Zero-point isotope shift between ¹¹B¹H⁻ and ¹¹B²H⁻

The ²Π state of ¹¹B¹H⁻, not rotating and with electron spin ignored, is modelled in cm⁻¹ on the whole line by

H = −65.911 d²/dx² + V, V = 16990y² + 600y⁴ − 300y⁵, y = 1 − e⁻ˣ < 1.

Here x = 1.9(r − 1.257) for a bond length r in Å, and the reduced mass 0.9233 u gives the kinetic coefficient K = 65.911. V was fitted to CCSD(T)/def2-TZVPPD energies from 1.00 to 1.76 Å (rms error 9 cm⁻¹ about its unrounded minimum) and made to keep a single well outside that range; the rounded numbers define H.

For ¹¹B²H⁻ (reduced mass 1.7026 u) V is the same and K = 35.743. With E(K) the lowest eigenvalue, bound Δ = E(65.911) − E(35.743), and the rms spread of r in ¹¹B¹H⁻. All claims are about this model, not about experiment.

Bounds, including derived ones and any figure marked "at least", are rounded outwards (lower ones down, upper ones up). Percentages of Δ come from the printed bounds, and ⟨V⟩ is the printed upper bound less the kinetic energy.

Sturm's theorem gives V ≥ 17030(y − 9×10⁻⁶)² − 0.68, a Morse curve, so at each K used below

E(K) ≥ 0.999991√(17030K) − K/4 − 0.68.

This is 1042.29 for ¹¹B¹H⁻ and 770.57 for ¹¹B²H⁻. The state exp(−px − be⁻ˣ) has kinetic energy Kp/2. For ¹¹B¹H⁻, p = 15.6 and b = 16.1 give 514.1058 and ⟨V⟩ ≈ 529.3832, so E ≤ 1043.4890, with energy variance 30.83. For ¹¹B²H⁻, p = 21.4 and b = 21.9 give 382.4501 and ⟨V⟩ ≈ 388.8409, so E ≤ 771.2910, with energy variance 10.01. From V ≥ 17000y² − 1, the next levels are at least 3026 and 2257. Temple's inequality subtracts 30.83/1982.5 and 10.01/1485.7, leaving the lower bounds 1043.4733 and 771.2842.

Subtracting gives 270.9 ≤ Δ ≤ 273.0 with the Morse bound. But H is linear in K, so E(K) is concave, and the slope Δ/30.168 lies between those of chords reaching a distance h further out on either side, to fictitious masses. Errors in E are then multiplied by 30.168/h, while curvature costs more as h grows. With h = 5, the Morse formula gives E(70.911) ≥ 1080.49 and E(30.743) ≥ 715.19, so

(1080.49 − 1043.489)/5 ≤ Δ/30.168 ≤ (771.291 − 715.19)/5, or 223 ≤ Δ ≤ 339.

The table repeats this with three grades of bound on E, each also calculated at the fictitious masses. The last multiplies the trial state by a sextic in y (5 ms per mass), which gives [1043.485255, 1043.485260] and [771.288217, 771.288219] for the two real ones.

Δ from | Morse | Temple | Temple, 7 functions
subtraction | [270.9, 273.0] | [272.182, 272.205] | [272.197036, 272.197043]
h = 20 | [217, 390] | [219, 389] | [219, 389]
h = 5 | [223, 339] | [230, 335] | [231, 335]
h = 1 | [197, 346] | [234, 325] | [234, 325]
h = 0.4 | [144, 378] | [233, 324] | [235, 324]
h = 0.07 | [−280, 634] | [229, 325] | [235, 323]

With the Morse bound, subtraction (0.77% of Δ) beats the best chords (43%, at h = 5). With Temple's, subtraction (0.0084% of Δ) beats the best chords (33%, at h = 1). With 7 functions, subtraction (2.6×10⁻⁶% of Δ) beats the best chords (32%, at h = 0.07). The table's best ends give 272.197036 ≤ Δ ≤ 272.197043 cm⁻¹. The harmonic rule √16990·(√65.911 − √35.743) = 278.942 is too high by at least 6.7; less the Morse term 30.168/4 it is 271.400, too low by at least 0.79.

The slope dE/dK is ⟨−d²/dx²⟩. Chords to K = 65.911 ± 0.07, with 11 functions, put it between 7.8019 and 7.8062, so Heisenberg's inequality gives Var x ≥ 1/(4·7.8062). In the other direction, the sum rule Σₙ(Eₙ − E₀)|x₀ₙ|² = 65.911 gives Var x ≤ 65.911/(E₁ − E₀). From V ≥ 17200y² − 25, E₂ ≥ 4886, and Lehmann's method with 10 functions proves E₁ − E₀ ≥ 1990.82. Dividing by the scale 1.9 Å⁻¹, the rms spread of r in ¹¹B¹H⁻ lies in [9.41, 9.58] pm. A grid solution has 9.50 pm, with 3.3% of the sum rule beyond n = 1 (both uncertified). The harmonic value 9.288 pm is too low by at least 0.12 pm.

Gaps and ratios use the printed bounds unless stated. Intermediate decimals and uncertified values are each rounded from full precision.